Lowest level of a polyomino of 14 squares with repulsive, hard and free walls

· · A B · ·
· · C D E ·
· · F G H I
J K L M · ·
· · · N · ·

In the union of these 14 unit squares, a particle has the energy ∫|∇ψ|² + ∮αψ², so that ∂ψ/∂n + αψ = 0 on the boundary. Here α = 0 (free, or Neumann) along the right of B; α = ∞ (hard, ψ = 0) along the bottom of N, the right of E and the top of I; and α = 3 on every other wall. Bound the lowest eigenvalue λ, in the continuum. Also bound s = ∫ψ² over the walls with α = 3, for the normalized ground state.

Bounds are rounded outwards (lower ones down, upper ones up). Gaps and the bounds on s come from the printed numbers.

Along a straight run of squares, the energy per unit probability is at least the lowest level of an interval with the same length and end coefficients.

direction | runs | length | α at the ends | level ≥
along x | AB | 2 | 0, 3 | 0.455
along x | CDE | 3 | 3, ∞ | 0.893
along x | FGHI, JKLM | 4 | 3, 3 | 0.455
along x | N | 1 | 3, 3 | 3.906
along y | ACFL | 4 | 3, 3 | 0.455
along y | BDGMN | 5 | 3, ∞ | 0.347
along y | EH | 2 | 3, 3 | 1.421
along y | I | 1 | 3, ∞ | 6.030
along y | J, K | 1 | 3, 3 | 3.906

No square's two runs are cheaper than B's, so slicing gives λ ≥ 0.802.

From above, try a piecewise bilinear ψ with these corner values:

 ·  ·  1  4  5  ·  ·
 ·  ·  5 15 10  0  ·
 ·  ·  6 18 15  0  0
 0  0  4 13  6  1  0
 0  0  2  3  2  ·  ·
 ·  ·  ·  0  0  ·  ·

Summed over A to N, ∫|∇ψ|² = (640 + 444 + 754 + 196 + 1000 + 744 + 460 + 796 + 4 + 0 + 64 + 430 + 426 + 40)/6 = 2999/3 and ∫ψ² = (1714 + 2814 + 4732 + 7666 + 1900 + 4152 + 6310 + 1462 + 4 + 0 + 112 + 1288 + 1500 + 76)/36 = 16865/18. The integral of ψ² is 176 where α = 3. So λ ≤ 27498/16865 ≤ 1.631.

Hersch's method gives each shared edge its own number p, and adds p∫ψ² over that edge to the energy on one side and −p∫ψ² on the other, which changes nothing in total. Each square then separates into intervals with these Robin coefficients at their ends (α at walls), and λ is at least the lowest square's level. The table gives each interval's two coefficients and its ground state, with rounded constants and coordinates measured within the square, and adds up the exact levels, each rounded down.

square | x ends: ground state | y ends: ground state | level ≥
A | (3, −0.36): sin(0.899x + 0.29) | (−0.48, 3): sin(0.759(1−y) + 0.25) | 0.807 + 0.576 = 1.383
B | (0.36, 0): cos(0.566(1−x)) | (−0.22, 3): sin(1.03(1−y) + 0.33) | 0.320 + 1.060 = 1.380
C | (3, −0.33): sin(0.929x + 0.30) | (0.09, 0.48): cos(0.716y − 0.13) | 0.863 + 0.512 = 1.375
D | (0.33, 0.95): cos(1.04x − 0.31) | (0.07, 0.22): cos(0.527y − 0.13) | 1.090 + 0.278 = 1.368
E | (−0.95, ∞): sin(0.385(1−x)) | (−0.11, 3): sin(1.12(1−y) + 0.36) | 0.148 + 1.246 = 1.394
F | (3, −0.19): sin(1.05x + 0.34) | (0.43, −0.09): cos(0.520y − 0.69) | 1.112 + 0.270 = 1.382
G | (0.19, 0.78): cos(0.913x − 0.21) | (0.8, −0.07): cos(0.734y − 0.83) | 0.832 + 0.538 = 1.370
H | (−0.78, 2.16): sinh(0.458(1−x) + 0.22) | (3, 0.11): sin(1.26y + 0.40) | −0.210 + 1.588 = 1.378
I | (−2.16, 3): sinh(2.15(1−x) + 0.90) | (3, ∞): sin(2.46(1−y)) | −4.625 + 6.030 = 1.405
J | (3, −1.63): sinh(1.59x + 0.59) | (3, 3): sin(1.98y + 0.58) | −2.525 + 3.906 = 1.381
K | (1.63, −1.59): sinh(1.59x + 2.2) | (3, 3): sin(1.98y + 0.58) | −2.523 + 3.906 = 1.383
L | (1.59, −0.21): sin(0.840x + 0.49) | (3, −0.43): sin(0.821y + 0.27) | 0.705 + 0.674 = 1.379
M | (0.21, 3): sin(1.32(1−x) + 0.41) | (1.73, −0.8): sinh(0.590y + 0.36) | 1.731 − 0.349 = 1.382
N | (3, 3): sin(1.98x + 0.58) | (∞, −1.73): sinh(1.59y) | 3.906 − 2.537 = 1.369

Hence λ ≥ 1.368, set by D. Subdividing tightens this. Each row below uses the optimal p on its grid for the lower bound, and Rayleigh–Ritz with piecewise biquadratic functions for the upper one. Graded parts grow as 1:3:5:… from both ends.

parts per side | numbers p | functions | lower | upper | gap/upper | time
1 | 17 | 71 | 1.376 | 1.439 | 4.4% | 6 ms
2 equal | 90 | 255 | 1.400 | 1.429 | 2.0% | 10 ms
4 graded | 404 | 959 | 1.4166 | 1.4247 | 0.57% | 40 ms
8 graded | 1704 | 3711 | 1.4217 | 1.4240 | 0.16% | 0.1 s
16 graded | 6992 | 14591 | 1.42322 | 1.42382 | 0.042% | 0.8 s

If α = 3 is changed to β, the old ground state shows that the new level is at most 1.42382 + (β − 3)s.

β | lower | upper | hence
1.5 | 1.1082 | 1.1090 | s ≤ 0.211
2.7 | 1.3772 | 1.3783 | s ≤ 0.156
3.3 | 1.4628 | 1.4640 | s ≥ 0.129
4.5 | 1.5842 | 1.5857 | s ≥ 0.106

The best biquadratic trial state has s = 0.142, with 39.5% along the left of ACF, 19.7% along the top of AB, 11.6% along the top of E, 10.3% along the right of MN and 18.9% along the other six.